Vibrational levels v = 0 to 7 of ²⁷Al²⁰⁹Bi

The ³Π state of ²⁷Al²⁰⁹Bi, not rotating and with electron spin ignored, is modelled in cm⁻¹ on the whole line by

H = −1.192 d²/dx² + V, V = 17440y² − 200y³ + 1400y⁵ + 2100y⁶, y = 1 − e⁻ˣ < 1.

Here x = 1.3(r − 2.613) for a bond length r in Å, and the reduced mass 23.896 u gives the kinetic coefficient K = 1.192. V was fitted to CCSD(T)/def2-TZVPP energies from 2.35 to 3.00 Å (rms error 0.4 cm⁻¹ about its unrounded minimum) and made to keep a single well outside that range; the rounded numbers define H.

Enclose the eigenvalues E₀ < … < E₇. Could a single Morse curve have these 8 levels? All claims are about this model, not about experiment.

Bounds, including derived ones and any figure marked "at least", are rounded outwards (lower ones down, upper ones up). Unless stated otherwise, widths and differences come from the printed numbers.

A lower bound on E₇ from a trial function needs one on E₈ first. The Morse curve M = 17470y² − 4 lies under V, since V − M ≈ 4 − 30y² − 200y³ + 1400y⁵ + 2100y⁶ is never negative for y ≤ 1 (Sturm's theorem). Its levels, 288.6121(v + ½) − 1.192(v + ½)² − 4, are lower bounds by the min–max principle: E₀ ≥ 140.0, E₁ ≥ 426.2, E₂ ≥ 710.0, E₃ ≥ 991.5, E₄ ≥ 1270.6, E₅ ≥ 1547.3, E₆ ≥ 1821.6, E₇ ≥ 2093.5 and E₈ ≥ 2363.0.

As trial functions take φ_v = exp(−(120.53 − v)x − 121.05e⁻ˣ) L_v^(241.06 − 2v)(242.1e⁻ˣ), with L a Laguerre polynomial. They are the eigenfunctions of a Morse curve close to 17466(y − 0.000165)², and their mean energies ε and variances σ² are rational. Kato's inequalities, ε − σ²/(β − ε) ≤ E_v ≤ ε + σ²/(ε − α) for E_(v−1) ≤ α < ε < β ≤ E_(v+1), pass each level's best bound so far to its neighbour. Going down, the first step is 2096.557839 − 0.85636/(2363.0 − 2096.557839) for E₇. Going up from E₀ ≤ 143.88258, the first step is 429.839529 + 0.1496/285.956949 for E₁.

v | ε | σ² | lower | upper
0 | 143.882578 | 0.08242 | 143.88228 | 143.88258
1 | 429.839529 | 0.1496 | 429.83900 | 429.84006
2 | 713.415748 | 0.1729 | 713.41513 | 713.41636
3 | 994.639722 | 0.2282 | 994.63890 | 994.64054
4 | 1273.539217 | 0.28648 | 1273.53818 | 1273.54025
5 | 1550.141287 | 0.31959 | 1550.14012 | 1550.14245
6 | 1824.472278 | 0.40890 | 1824.47077 | 1824.47377
7 | 2096.557839 | 0.85636 | 2096.55462 | 2096.56099

Lehmann's method uses all functions at once: if (H − λ)(H − 2363.0) is negative on a j-dimensional space, at least j levels lie between λ and 2363.0, and as at most 8 lie below that, E_(8−j) > λ. Take exp(−(113.53 + k)x − 121.05e⁻ˣ) for k = 0, …, N − 1, which span φ₀ to φ₇ at N = 8. With Ritz values from above, the widths for some of the levels, in parts per million of the fundamental (286.0 cm⁻¹), are as follows. The first row is the table above, and the others are taken before rounding. Only the first row's time includes optimizing the exponents.

functions | E₀ | E₁ | E₃ | E₅ | E₆ | E₇ | time
one each | 1.0 | 3.7 | 5.7 | 8.1 | 10 | 22 | 800 ms
N = 8 | <0.001 | <0.001 | 0.0023 | 0.66 | 2.0 | 11 | 7 ms
N = 12 | <0.001 | <0.001 | <0.001 | 0.0023 | 0.056 | 4.0 | 10 ms
N = 16 | <0.001 | <0.001 | <0.001 | <0.001 | <0.001 | <0.001 | 20 ms

For v = 5, ε is provably below E_v (by 4.3×10⁻⁵), so the mean alone would have been a false upper bound. The best of these enclosures for ²⁷Al²⁰⁹Bi, rounded outwards, are:

v | E_v | E_v − 2E_(v−1) + E_(v−2)
0 | [143.88235, 143.88236] | –
1 | [429.83949, 429.83950] | –
2 | [713.41565, 713.41566] | [−2.38100, −2.38096]
3 | [994.63959, 994.63960] | [−2.35224, −2.35220]
4 | [1273.53917, 1273.53918] | [−2.32438, −2.32434]
5 | [1550.14133, 1550.14134] | [−2.29744, −2.29740]
6 | [1824.47213, 1824.47214] | [−2.27138, −2.27134]
7 | [2096.55668, 2096.55669] | [−2.24627, −2.24623]

A Morse spectrum has equal second differences, so these levels are not one. Extrapolating it from the lowest three gives 21E₂ − 35E₁ + 15E₀ for v = 7. That lies in [2095.58140, 2095.58211], and is too low by at least 0.97 cm⁻¹.

Gaps and ratios use the printed bounds unless stated. Intermediate decimals and uncertified values are each rounded from full precision.